Lehmann's bounds on three ¹Ag levels of He₂H₂⁴⁺ (square, R = 2.5 bohr)

Two electrons move in the continuum around fixed nuclei: He(1), H(1), He(2) and H(2) go round a square of side R, where R = 2.5. In atomic units Ĥ = h₁ + h₂ + 1/r₁₂, with h = −∇²/2 − 2/r_He(1) − 1/r_H(1) − 2/r_He(2) − 1/r_H(2). Energies omit the nuclear repulsion, 4·2/2.5 + 1/3.536 + 4/3.536 ≈ 4.614. The point group is D2h, with He(1) at (1.77, 0, 0), H(1) at (0, 1.77, 0), He(2) at (−1.77, 0, 0) and H(2) at (0, −1.77, 0). In the sector ¹Ag (totally symmetric), the levels are E₀ ≤ E₁ ≤ …, with each multiplet counted once. Enclose the lowest few together.

Energy bounds are rounded outwards (lower ones and ρ down, upper ones up), and certified gaps are rounded up. Heights above E₀ and their percentages come from the printed bounds.

The states of h below −1.08 are counted by the eigenvalues above 1 of its Birman–Schwinger kernel. Expanding that in 1540 Sturmians, with a bound on the rest, shows that eigenvalue number 18 is at most 0.977, so there are only 17: 5×ag + 3×b₃u + 3×b₂u + 3×b₁u + b₁g + b₂g + b₃g. Gaussian orbitals |i⟩ approximate those, and 2×ag + b₁g + b₂g + 2×b₃u + b₂u more allow for correlation. Bounds on their residuals prove h ≥ Σ eᵢ|i⟩⟨i| − 1.08(1 − P), where P projects on all 24. These are the main ones used below, with their radius about the centre of charge, their mean inverse distance from each kind of centre (which shows where they sit) and their e:

orbital | √⟨r²⟩ | ⟨1/r_He(1)⟩ | ⟨1/r_H(1)⟩ | e
1ag | 1.83 | 1.08 | 0.43 | −3.423
1b₃u | 1.90 | 1.16 | 0.41 | −3.360
2ag | 1.82 | 0.59 | 0.66 | −2.378
3ag | 2.5 | 0.43 | 0.52 | −1.689
4ag | 3.0 | 0.39 | 0.39 | −1.455
2b₃u | 3.3 | 0.44 | 0.32 | −1.454

Without repulsion a configuration has its bare energy, the sum of its e. A state with an electron outside P is only known to lie above −3.423 − 1.08 = −4.503, a ceiling on every bound from these orbitals. Bazley's projection restores part of the repulsion: by Cauchy–Schwarz, 1/r₁₂ is at least the operator that is (Q r₁₂ Q)⁻¹ on a set Q of configurations and 0 elsewhere, so that replacement lowers every level.

Alone in Q, a configuration is lifted by 1/⟨r₁₂⟩, which is less than its true ⟨1/r₁₂⟩, while the others stay at their bare energies. The lowest few are:

sector | configuration | bare | ⟨r₁₂⟩ | bare + 1/⟨r₁₂⟩ | ⟨1/r₁₂⟩
¹Ag | (1ag)² | −3.423 − 3.423 = −6.846 | 2.264 | −6.40 | 0.738
¹Ag | (1b₃u)² | −3.360 − 3.360 = −6.720 | 2.309 | −6.29 | 0.786
¹Ag | 1ag 2ag | −3.423 − 2.378 = −5.801 | 2.353 | −5.38 | 0.598
¹Ag | 1ag 3ag | −3.423 − 1.689 = −5.112 | 2.868 | −4.76 | 0.462
¹Ag | 1ag 4ag | −3.423 − 1.455 = −4.878 | 3.277 | −4.57 | 0.382
¹Ag | 1b₃u 2b₃u | −3.360 − 1.454 = −4.814 | 3.496 | −4.53 | 0.416
¹Ag | (2ag)² | −2.378 − 2.378 = −4.756 | 2.364 | −4.33 | 0.564

That projection supplies a ρ ≤ Eₙ. Take the lowest n Ritz functions ψ of K correlated Gaussians, with upper bounds λ and residuals r = (Ĥ − λ)ψ. If their matrix of (Ĥ − x)(Ĥ − ρ) has k negative eigenvalues, then at least k levels lie between x and ρ, so Eₙ₋ₖ > x. That is Lehmann's bound. Even with half its kinetic energy, h is certified to stay above −6.7. So with T the electrons' kinetic energy and any s > 0, Ĥ + c ≥ (T + s)/2 for c = 13.4 + s/2. Dividing the product by Ĥ + c gives a weighted bound, in which (ρ + c)μ takes the place of ‖r‖² when x is near λ, for a certified μ ≥ 2⟨r|(T + s)⁻¹|r⟩. For comparison, "one by one" estimates the gap from applying that to single functions from the top down, each taking as its ρ the better of the result for the level above and Bazley's bound on it.

¹Ag has 7·8/2 (ag⊗ag) + 5·6/2 (b₃u⊗b₃u) + 4·5/2 (b₂u⊗b₂u) + 3·4/2 (b₁u⊗b₁u) + 2·3/2 (b₁g⊗b₁g) + 2·3/2 (b₂g⊗b₂g) + 1·2/2 (b₃g⊗b₃g) = 66 configurations. With Q made from the lowest orbitals:

orbitals | size of Q | E₀ ≥ | E₁ ≥ | E₂ ≥ | E₃ ≥
1 | 1 | −6.720 | −6.405 | −5.801 | −5.112
2 | 2 | −6.498 | −5.899 | −5.801 | −5.112
3 | 4 | −6.496 | −5.889 | −5.313 | −5.112
4 | 5 | −6.495 | −5.887 | −5.308 | −5.112
6 | 9 | −6.491 | −5.883 | −5.305 | −4.878
9 | 15 | −6.491 | −5.877 | −5.303 | −4.814
13 | 23 | −6.490 | −5.865 | −5.284 | −4.748
17 | 36 | −6.490 | −5.860 | −5.277 | −4.746
20 | 46 | −6.489 | −5.853 | −5.276 | −4.736
24 | 66 | −6.487 | −5.822 | −5.255 | −4.734

Take n = 3, ρ = −4.734, s = 5 and c = 15.9. In brackets is each Ritz value's gap to its weighted lower bound, with both rounded outwards:

K | λ₀ | λ₁ | λ₂ | seconds
6 | −6.406 (2.798) | −5.665 (1.667) | −5.058 (2.062) | 0.3
12 | −6.456 (0.326) | −5.728 (0.554) | −5.168 (0.994) | 0.7
24 | −6.4802 (0.0475) | −5.748 (0.104) | −5.193 (0.376) | 1.5
48 | −6.4833 (0.0072) | −5.752 (0.024) | −5.202 (0.069) | 5.0
96 | −6.48382 (0.00092) | −5.7532 (0.0029) | −5.2036 (0.0088) | 18
192 | −6.483882 (0.000094) | −5.75337 (0.00034) | −5.2038 (0.0012) | 69

At K = 192, the certified gaps compare with the estimates from the matrix's diagonal alone:

level | ‖r‖²/(ρ − λ) | unweighted gap | μ(ρ + c)/(ρ − λ) | weighted gap | one by one
E₀ | 0.250/1.749882 ≈ 0.14 | 0.15 | 1.45×10⁻⁵·11.166/1.749882 ≈ 9.3×10⁻⁵ | 0.000094 | 0.00020
E₁ | 0.235/1.01937 ≈ 0.23 | 0.26 | 3.07×10⁻⁵·11.166/1.01937 ≈ 0.00034 | 0.00034 | 0.00060
E₂ | 0.227/0.4698 ≈ 0.48 | 0.46 | 5.01×10⁻⁵·11.166/0.4698 ≈ 0.0012 | 0.0012 | 0.0012

level | leading configurations (uncertified) | best enclosure | height above E₀
E₀ | (1ag)² 58%, (1b₃u)² 41% | [−6.483976, −6.483882] | —
E₁ | (1b₃u)² 47%, (1ag)² 35% | [−5.75371, −5.75337] | [0.730172, 0.730606] (±0.030%)
E₂ | 1ag 2ag 78%, (1b₃u)² 8% | [−5.2050, −5.2038] | [1.278882, 1.280176] (±0.051%)